Two qubits with XX coupling, and one mode with tilted coupling

With Pauli matrices X, Y, Z and an untruncated oscillator a, in units of a's quantum,
H = 1.5Z₁ + 3Z₂ + 0.5X₁X₂ + a†a + (0.5(X₁ − X₂) + 0.25(Z₁ − Z₂))(a + a†).
Bound the ground energy E from below, by sums of squares and by constraints on the ground state's moments.

Bounds are rounded outwards (lower ones down, upper ones up). Gaps and percentages come from the printed numbers, unless stated otherwise.

H is real. A Ritz state with up to 10 quanta gives E ≤ −4.67258114, which is S ≈ 0.145 below the uncoupled level at −4.528. Dropping the square A†A with A = 0.5(X₁ − X₂) + 0.25(Z₁ − Z₂) + a leaves −0.625 + 1.5Z₁ + 3Z₂ + X₁X₂ + 0.25(X₁Z₂ + Z₁X₂) + 0.125Z₁Z₂, so E ≥ −5.1421, a gap of 3.2 S.

Any other squares A†A may be dropped too, if what remains acts on the qubits alone. Letting A combine a, a† and qubit operators of the same symmetry gives −4.6779, closing 99% of that gap. Further terms in A, the best pair first, with the runners-up in brackets:
Z₁a and Z₁a†: −4.67353, 99.8% closed (in their place, the pair with Z₁Z₂a would reach about −4.67369 and that with Y₁Y₂a −4.67408).

Pruned and rounded, such a certificate is H = R + Σ Qᵢⱼvᵢ†vⱼ, with Q positive semidefinite and given by its lower triangle:
v = (X₁, iY₁, Z₁, X₂, iY₂, Z₂, a, a†),
Q = [0.513; −0.477, 0.477; 0.15, −0.126, 0.066; −0.191, 0.256, −0.117, 0.821; 0.221, −0.297, 0.112, −0.809, 0.811; −0.127, 0.1, −0.063, 0.117, −0.106, 0.064; 0.33, −0.201, 0.211, −0.294, 0.229, −0.223, 0.883; 0.17, −0.201, 0.039, −0.206, 0.229, −0.027, 0, 0.117].
Expanding reproduces H's terms with oscillators, here up to adjoints:
X₁a: 0.33 + 0.17 = 0.5
Z₁a: 0.211 + 0.039 = 0.25
X₂a: −0.294 − 0.206 = −0.5
Z₂a: −0.223 − 0.027 = −0.25
a†a: 0.883 + 0.117 = 1
iY₁a: 0.201 − 0.201 = 0
iY₂a: −0.229 + 0.229 = 0
What remains is R = −2.869 + 0.252X₁ + 0.546Z₁ + 0.212X₂ + 1.382Z₂ + 0.882X₁X₂ + 0.254X₁Z₂ + 0.594Y₁Y₂ + 0.234Z₁X₂ + 0.126Z₁Z₂, whose lowest eigenvalue gives E ≥ −4.697. This short version closes 95% of the first gap.

Allowing every A that is linear in the oscillator is the same as minimizing ⟨H⟩ over moments of degree 2 with all ⟨A†A⟩ ≥ 0, and gives −4.672600. An eigenstate also has ⟨[H, O]⟩ = 0, which that optimum violates. Of the most violated cases, these four gain most, with shares from unrounded bounds:
[H, Z₂a] = 0.25 + 0.5iY₂ − 0.5X₁Z₂ − 0.25Z₁Z₂ − Z₂a − iX₁Y₂a + i(Y₂a² + Y₂a†a) has the mean −8.5e-4. Imposed alone, it closes 2.8% of what is left.
[H, Z₁Z₂a] = 0.25(Z₁ − Z₂) − 0.5i(Y₁Z₂ − Z₁Y₂) − Z₁Z₂a − i(Y₁Z₂a² + Y₁Z₂a†a − Z₁Y₂a² − Z₁Y₂a†a) has the mean −6.6e-4. Imposed alone, it closes 1.5% of what is left.
[H, iY₂a] = −0.25X₂ + 0.5Z₂ − 0.5iX₁Y₂ − 0.25iZ₁Y₂ + 6X₂a − iY₂a − X₁Z₂a − 0.5(X₂a² + X₂a†a) + Z₂a² + Z₂a†a has the mean −8.9e-4. Imposed alone, it closes under 1% of what is left.
[H, Z₁a] = −0.25 − 0.5iY₁ + 0.5Z₁X₂ + 0.25Z₁Z₂ − Z₁a − iY₁X₂a − i(Y₁a² + Y₁a†a) has the mean −3.2e-4. Imposed alone, it closes under 1% of what is left.
A ground state has ⟨O†[H, O]⟩ ≥ 0 as well, since O cannot lower its energy. One case limits the fourth moment:
O = a²: ⟨X₁a†²a − X₂a†²a + 0.5(Z₁a†²a − Z₂a†²a) + 2a†²a²⟩ ≤ 0.

In the table O runs over the products whose commutator fits the degree, and ⟨Oᵢ†[H, Oⱼ]⟩ is a positive matrix.
constraints | moments | lower bound | gap/S | time
degree 2: squares | 51 | −4.672600 | 1.3e-4 | 10 ms
and [H, O] | 51 | −4.6725830 | 1.3e-5 | 10 ms
and O†[H, O] | 51 | −4.6725829 | 1.2e-5 | 30 ms
degree 4: squares alone | 125 | −4.672600 | 1.3e-4 | 40 ms
and O†[H, O] for O = a² | 125 | −4.6725844 | 2.2e-5 | 50 ms
and [H, O] | 125 | −4.67258130 | 1.1e-6 | 60 ms
and O†[H, O] | 125 | −4.67258120* | 4.1e-7 | 0.2 s
*Proved, but the solver was too inaccurate to tell whether these constraints give more.
Squares of degree 4 alone gain nothing, as their quartic terms cannot cancel. The solver's residuals are bounded with the ground state's ‖aᵏψ‖ ≤ 1.5ᵏ, which follows from taking those powers for O. Maximizing ⟨H⟩ under the last row's constraints gives E ≤ −4.6725811 with no trial state.

With ⟨H⟩ held below the Ritz bound, the sixth row encloses these moments of the equal mixture of ground states:
moment | first row's optimum (uncertified) | proved
⟨Z₁⟩ | −0.926 | [−0.9257, −0.9256]
⟨Z₂⟩ | −0.970 | [−0.9698, −0.9697]
⟨X₁X₂⟩ | −0.171 | [−0.1707, −0.1706]
⟨X₁a⟩ | −0.212 | [−0.2122, −0.2121]
⟨Z₁a⟩ | 0.025 | [0.0248, 0.0249]
⟨X₂a⟩ | 0.134 | [0.1336, 0.1337]
⟨Z₂a⟩ | 0.059 | [0.0592, 0.0593]
⟨a²⟩ | 0.182 | [0.1814, 0.1815]
⟨a†a⟩ | 0.073 | [0.0733, 0.0734]